A stack of three layers of electrons

Fermions with the Coulomb interaction fill parallel planes, each with density 1/(πr_s²) and a neutralizing background in that plane, with no tunnelling. In Hartree units, we bound the ground-state energy per particle, ε, for d = 3, 8 and 20.

Layer | Height z | Charge | r_s | Flavours | Principal masses
1 | 0 | −1 | 15 | 6 | 1, 4
2 | d | −1 | 8 | 4 | 1, 9
3 | 2d | −1 | 15 | 1 | 0.5, 2

Bounds on ε are rounded outwards (lower ones down, upper ones up). Gaps and the trial's gain come from the printed numbers.

A layer with ν flavours has kinetic energy at least t = 1/(ν m r_s²), and its Fermi sea has the exchange energy −8/(3π√ν r_s), with m the masses' geometric mean and exchange reduced by the ellipse. From above, each layer is independently a sea, a polarized sea or a crystal (a polarized determinant of Gaussians on a triangular lattice). Let x be its share of the particles.

Layer | Share x | t | Exchange | Best state | Kinetic | Potential
1 | 64/353 | 0.000370 | −0.0224 | crystal | 0.00657 | −0.06753
2 | 225/353 | 0.00130 | −0.0493 | crystal | 0.01739 | −0.12425
3 | 64/353 | 0.00444 | −0.0549 | crystal | 0.00962 | −0.06495
So Σxt = 0.00170 and ε ≤ −0.0891.

From below (Onsager, Lieb–Narnhofer), smear each charge of layer i, and its background, over a ball of radius Rᵢ, and let zᵢⱼ be the layers' distances. By Newton's theorem that can only lower repulsion. The smeared energy is positive, once the self-energies 3x/(5R) are added. A sheet's potential is −2πn|z|, so unsmearing the backgrounds costs xᵢ⟨|zᵢⱼ + h − h′| − zᵢⱼ⟩/r_s,j² for each ordered pair of layers, h and h′ being heights in their balls. Within a layer that's 18xR/(35r_s²). For hollow shells 3/5 and 18/35 become 1/2 and 2/3.

d = 3 | 1 | 2 | 3
R | 7.7 | 7.2 | 7.7
R/r_s | 0.51 | 0.90 | 0.51
self-energy | 0.01413 | 0.05312 | 0.01413
own background | 0.00319 | 0.03688 | 0.00319
The overlap 1–2 (7.7 + 7.2 > 3) costs 0.00871, 2–3 (7.2 + 7.7 > 3) costs 0.00871 and 1–3 (7.7 + 7.7 > 6) costs 0.00079. So ε ≥ 0.00170 − 0.08138 − 0.04326 − 0.01821, which certifies −0.1412.

d = 8 | 1 | 2 | 3
R | 10.3 | 7.9 | 10.3
R/r_s | 0.69 | 0.99 | 0.69
self-energy | 0.01056 | 0.04841 | 0.01056
own background | 0.00427 | 0.04046 | 0.00427
The overlap 1–2 (10.3 + 7.9 > 8) costs 0.00230 and 2–3 (7.9 + 10.3 > 8) costs 0.00230. The remaining overlap 1–3 costs less than 0.00001. So ε ≥ 0.00170 − 0.06953 − 0.04900 − 0.00461, which certifies −0.1215.

d = 20 | 1 | 2 | 3
R | 15.9 | 8.6 | 15.9
R/r_s | 1.1 | 1.1 | 1.1
self-energy | 0.00684 | 0.04447 | 0.00684
own background | 0.00659 | 0.04405 | 0.00659
The overlap 1–2 (15.9 + 8.6 > 20) costs 0.00002 and 2–3 (8.6 + 15.9 > 20) costs 0.00002. So ε ≥ 0.00170 − 0.05815 − 0.05723 − 0.00004, which certifies −0.1138.

ε ≥ | d = 3 | d = 8 | d = 20
equal shells | −0.1478 (R = 5.9) | −0.1279 (R = 6.9) | −0.1226 (R = 8.1)
unequal shells | −0.1477 | −0.1267 | −0.1183
unequal balls | −0.1412 | −0.1215 | −0.1138
best gap/0.0908, the trial's gain over Σxt | 57% | 36% | 27%